Lehmann's bounds on three ¹A₁ levels of BeH₂⁴⁺ (isosceles triangle with apex angle 75°, R = 1.25 bohr)

Two electrons move in the continuum around fixed nuclei: H(1) and H(2) are each a distance R from Be, at an angle of 75°, where R = 1.25. In atomic units Ĥ = h₁ + h₂ + 1/r₁₂, with h = −∇²/2 − 1/r_H(1) − 4/r_Be − 1/r_H(2). Energies omit the nuclear repulsion, 2·4/1.25 + 1/1.522 ≈ 7.057. The point group is C2v, with H(1) at (0, 0.76, −0.66), Be at (0, 0, 0.33) and H(2) at (0, −0.76, −0.66). In the sector ¹A₁ (totally symmetric), the levels are E₀ ≤ E₁ ≤ …, with each multiplet counted once. Enclose the lowest few together.

Energy bounds are rounded outwards (lower ones and ρ down, upper ones up), and certified gaps are rounded up. Heights above E₀ and their percentages come from the printed bounds.

The states of h below −0.86 are counted by the eigenvalues above 1 of its Birman–Schwinger kernel. Expanding that in 1950 Sturmians, with a bound on the rest, shows that eigenvalue number 31 is at most 0.941, so there are only 30: 13×a₁ + 7×b₂ + 7×b₁ + 3×a₂. Gaussian orbitals |i⟩ approximate those, and 7×a₁ + 4×b₂ + 3×b₁ + a₂ more allow for correlation. Bounds on their residuals prove h ≥ Σ eᵢ|i⟩⟨i| − 0.86(1 − P), where P projects on all 45. These are the main ones used below, with their radius about the centre of charge, their mean inverse distance from each kind of centre (which shows where they sit) and their e:

orbital | √⟨r²⟩ | ⟨1/r_H(1)⟩ | ⟨1/r_Be⟩ | e
1a₁ | 0.535 | 0.81 | 3.99 | −9.613
2a₁ | 1.10 | 1.18 | 1.11 | −4.133
3a₁ | 1.5 | 0.55 | 1.09 | −3.045
4a₁ | 2.0 | 0.68 | 0.68 | −2.054
5a₁ | 2.0 | 0.61 | 0.61 | −1.903
6a₁ | 2.3 | 0.53 | 0.56 | −1.844
7a₁ | 3.1 | 0.34 | 0.53 | −1.521

Without repulsion a configuration has its bare energy, the sum of its e. A state with an electron outside P is only known to lie above −9.613 − 0.86 = −10.473, a ceiling on every bound from these orbitals. Bazley's projection restores part of the repulsion: by Cauchy–Schwarz, 1/r₁₂ is at least the operator that is (Q r₁₂ Q)⁻¹ on a set Q of configurations and 0 elsewhere, so that replacement lowers every level.

Alone in Q, a configuration is lifted by 1/⟨r₁₂⟩, which is less than its true ⟨1/r₁₂⟩, while the others stay at their bare energies. The lowest few are:

sector | configuration | bare | ⟨r₁₂⟩ | bare + 1/⟨r₁₂⟩ | ⟨1/r₁₂⟩
¹A₁ | (1a₁)² | −9.613 − 9.613 = −19.226 | 0.5486 | −17.40 | 2.49
¹A₁ | 1a₁ 2a₁ | −9.613 − 4.133 = −13.746 | 1.213 | −12.92 | 1.11
¹A₁ | 1a₁ 3a₁ | −9.613 − 3.045 = −12.658 | 1.326 | −11.90 | 1.05
¹A₁ | 1a₁ 4a₁ | −9.613 − 2.054 = −11.667 | 1.997 | −11.17 | 0.684
¹A₁ | 1a₁ 5a₁ | −9.613 − 1.903 = −11.516 | 1.977 | −11.01 | 0.614
¹A₁ | 1a₁ 6a₁ | −9.613 − 1.844 = −11.457 | 2.265 | −11.02 | 0.553
¹A₁ | 1a₁ 7a₁ | −9.613 − 1.521 = −11.134 | 2.766 | −10.77 | 0.515

That projection supplies a ρ ≤ Eₙ. Take the lowest n Ritz functions ψ of K correlated Gaussians, with upper bounds λ and residuals r = (Ĥ − λ)ψ. If their matrix of (Ĥ − x)(Ĥ − ρ) has k negative eigenvalues, then at least k levels lie between x and ρ, so Eₙ₋ₖ > x. That is Lehmann's bound. Even with half its kinetic energy, h is certified to stay above −18.6. So with T the electrons' kinetic energy and any s > 0, Ĥ + c ≥ (T + s)/2 for c = 37.2 + s/2. Dividing the product by Ĥ + c gives a weighted bound, in which (ρ + c)μ takes the place of ‖r‖² when x is near λ, for a certified μ ≥ 2⟨r|(T + s)⁻¹|r⟩. For comparison, "one by one" estimates the gap from applying that to single functions from the top down, each taking as its ρ the better of the result for the level above and Bazley's bound on it.

¹A₁ has 20·21/2 (a₁⊗a₁) + 11·12/2 (b₂⊗b₂) + 10·11/2 (b₁⊗b₁) + 4·5/2 (a₂⊗a₂) = 341 configurations. With Q made from the lowest orbitals:

orbitals | size of Q | E₀ ≥ | E₁ ≥ | E₂ ≥ | E₃ ≥
1 | 1 | −17.404 | −13.746 | −12.658 | −11.667
2 | 3 | −17.370 | −12.895 | −12.658 | −11.667
3 | 4 | −17.368 | −12.892 | −12.658 | −11.667
4 | 5 | −17.365 | −12.891 | −12.658 | −11.667
6 | 10 | −17.331 | −12.887 | −11.869 | −11.667
9 | 21 | −17.323 | −12.860 | −11.867 | −11.457
13 | 34 | −17.317 | −12.850 | −11.865 | −11.141
30 | 153 | −17.299 | −12.838 | −11.828 | −11.121
37 | 240 | −17.247 | −12.803 | −11.791 | −11.093
45 | 341 | −17.041 | −12.749 | −11.742 | −11.072

Take n = 3, ρ = −11.072, s = 10 and c = 42.2. In brackets is each Ritz value's gap to its weighted lower bound, with both rounded outwards:

K | λ₀ | λ₁ | λ₂ | seconds
12 | −16.809 (1.661) | −12.605 (5.026) | −11.623 (4.157) | 0.3
24 | −16.876 (0.097) | −12.687 (0.899) | −11.695 (1.169) | 0.6
48 | −16.882 (0.015) | −12.708 (0.162) | −11.711 (0.246) | 1.6
96 | −16.8836 (0.0023) | −12.712 (0.013) | −11.713 (0.030) | 6.2
192 | −16.88375 (0.00019) | −12.7122 (0.0016) | −11.7141 (0.0036) | 25
384 | −16.883761 (0.000035) | −12.71229 (0.00023) | −11.71416 (0.00056) | 110

At K = 384, the certified gaps compare with the estimates from the matrix's diagonal alone:

level | ‖r‖²/(ρ − λ) | unweighted gap | μ(ρ + c)/(ρ − λ) | weighted gap | one by one
E₀ | 1.17/5.811761 ≈ 0.20 | 0.21 | 6.34×10⁻⁶·31.128/5.811761 ≈ 3.4×10⁻⁵ | 0.000035 | 4.5×10⁻⁵
E₁ | 1.04/1.64029 ≈ 0.63 | 1.3 | 1.12×10⁻⁵·31.128/1.64029 ≈ 0.00021 | 0.00023 | 0.00034
E₂ | 1.45/0.64216 ≈ 2.3 | 1.7 | 1.15×10⁻⁵·31.128/0.64216 ≈ 0.00056 | 0.00056 | 0.00056

level | leading configurations (uncertified) | best enclosure | height above E₀
E₀ | (1a₁)² 98% | [−16.883796, −16.883761] | —
E₁ | 1a₁ 2a₁ 95% | [−12.71252, −12.71229] | [4.171241, 4.171506] (±0.0032%)
E₂ | 1a₁ 3a₁ 92% | [−11.71472, −11.71416] | [5.169041, 5.169636] (±0.0058%)